The saturation field of a Heisenberg magnet on the infinite square-kagome lattice

Site i has spin sᵢ and spin vector Sᵢ (ħ = 1), for which its name also stands. Letters name the sites of a cell, subscripts give the cell's coordinates, and H is the sum of h over all translations. When −BΣᵢ Sᵢᶻ is added, the fully polarized state is a ground state exactly when B ≥ B*. Enclose B* for
  (a) h = a₀₀·b₀₀ + b₀₀·c₀₀ + c₀₀·d₀₀ + a₀₀·d₀₀ + a₀₀·f₀₀ + b₀₀·f₀₀ + c₁₀·f₀₀ + d₁₀·f₀₀ + b₀₀·g₀₀ + c₀₀·g₀₀ + a₀₁·g₀₀ + d₀₁·g₀₀, with all spins 1/2
  (b) h = a₀₀·b₀₀ + b₀₀·c₀₀ + c₀₀·d₀₀ + a₀₀·d₀₀ + a₀₀·f₀₀ + b₀₀·f₀₀ + c₁₀·f₀₀ + d₁₀·f₀₀ + b₀₀·g₀₀ + c₀₀·g₀₀ + a₀₁·g₀₀ + d₀₁·g₀₀, with spin 1/2 on sites a, b, c and d; 3/2 on sites f and g
  (c) h = a₀₀·b₀₀ + b₀₀·c₀₀ + c₀₀·d₀₀ + a₀₀·d₀₀ + a₀₀·f₀₀ + b₀₀·f₀₀ + c₁₀·f₀₀ + d₁₀·f₀₀ + b₀₀·g₀₀ + c₀₀·g₀₀ + a₀₁·g₀₀ + d₀₁·g₀₀, with all spins 1
  (d) h = a₀₀·b₀₀ + b₀₀·c₀₀ + c₀₀·d₀₀ + a₀₀·d₀₀ + a₀₀·f₀₀ + b₀₀·f₀₀ + c₁₀·f₀₀ + d₁₀·f₀₀ + b₀₀·g₀₀ + c₀₀·g₀₀ + a₀₁·g₀₀ + d₀₁·g₀₀, with all spins 3/2

(a) Put nᵢ = sᵢ − Sᵢᶻ ≥ 0 and let J be the couplings. Counted from the polarized state, the energy is Σ Jnᵢnⱼ + Σ (B − Σⱼ Jsⱼ)nᵢ plus the transverse exchange. With |A|² = A†A, that exchange is the cross part of W/2, where
  W = |a₀₀⁺ + b₀₀⁺ + f₀₀⁺|² + |b₀₀⁺ + c₀₀⁺ + g₀₀⁺|² + |f₀₀⁺ + c₁₀⁺ + d₁₀⁺|² + |g₀₀⁺ + a₀₁⁺ + d₀₁⁺|² + translates.
The rest of W is Σ κᵢSᵢ⁻Sᵢ⁺, and Sᵢ⁻Sᵢ⁺ = nᵢ(2sᵢ + 1 − nᵢ) ≤ 2sᵢnᵢ. Both W and Σ Jnᵢnⱼ are nonnegative and can be dropped. So no number of flips lowers the energy once B ≥ Σⱼ Jsⱼ + κᵢsᵢ at every site:
site | Σⱼ Jsⱼ | κᵢ | field
a | 2 | 1 + 1 = 2 | 3
b | 2 | 1 + 1 = 2 | 3
c | 2 | 1 + 1 = 2 | 3
d | 2 | 1 + 1 = 2 | 3
f | 2 | 1 + 1 = 2 | 3
g | 2 | 1 + 1 = 2 | 3
So B* ≤ 3.

One magnon, made by Σ uᵢSᵢ⁻, lowers the energy if B < Σ Jsᵢsⱼ(uᵢ − uⱼ)²/Σ sᵢuᵢ². With u = (2, −1, 2, −1, −1, −1) in every cell,
  B* ≥ [2·3²]/[2² + 2·1²] = 3. The bounds meet, so B* = 3.

(b) Now
  W = |a₀₀⁺ + b₀₀⁺ + f₀₀⁺|² + |b₀₀⁺ + c₀₀⁺ + g₀₀⁺|² + |f₀₀⁺ + c₁₀⁺ + d₁₀⁺|² + |g₀₀⁺ + a₀₁⁺ + d₀₁⁺|² + translates.
It is enough that B reach these fields:
site | Σⱼ Jsⱼ | κᵢ | field
a | 4 | 1 + 1 = 2 | 5
b | 4 | 1 + 1 = 2 | 5
c | 4 | 1 + 1 = 2 | 5
d | 4 | 1 + 1 = 2 | 5
f | 2 | 1 + 1 = 2 | 5
g | 2 | 1 + 1 = 2 | 5
So B* ≤ 5.

With u = (0, 3, 0, 3, −1, −1) in every cell,
  B* ≥ [3² + 3·1² + 3·4²]/[3² + 3·1²] = 5. The bounds meet, so B* = 5.

(c) Now
  W = |a₀₀⁺ + b₀₀⁺ + f₀₀⁺|² + |b₀₀⁺ + c₀₀⁺ + g₀₀⁺|² + |f₀₀⁺ + c₁₀⁺ + d₁₀⁺|² + |g₀₀⁺ + a₀₁⁺ + d₀₁⁺|² + translates.
It is enough that B reach these fields:
site | Σⱼ Jsⱼ | κᵢ | field
a | 4 | 1 + 1 = 2 | 6
b | 4 | 1 + 1 = 2 | 6
c | 4 | 1 + 1 = 2 | 6
d | 4 | 1 + 1 = 2 | 6
f | 4 | 1 + 1 = 2 | 6
g | 4 | 1 + 1 = 2 | 6
So B* ≤ 6.

With u = (2, −1, 2, −1, −1, −1) in every cell,
  B* ≥ [8·3²]/[2·2² + 4·1²] = 6. The bounds meet, so B* = 6.

(d) Now
  W = |a₀₀⁺ + b₀₀⁺ + f₀₀⁺|² + |b₀₀⁺ + c₀₀⁺ + g₀₀⁺|² + |f₀₀⁺ + c₁₀⁺ + d₁₀⁺|² + |g₀₀⁺ + a₀₁⁺ + d₀₁⁺|² + translates.
It is enough that B reach these fields:
site | Σⱼ Jsⱼ | κᵢ | field
a | 6 | 1 + 1 = 2 | 9
b | 6 | 1 + 1 = 2 | 9
c | 6 | 1 + 1 = 2 | 9
d | 6 | 1 + 1 = 2 | 9
f | 6 | 1 + 1 = 2 | 9
g | 6 | 1 + 1 = 2 | 9
So B* ≤ 9.

With u = (0, 1, 0, 1, −1, −1) in every cell,
  B* ≥ [18·1² + 9·2²]/[6·1²] = 9. The bounds meet, so B* = 9.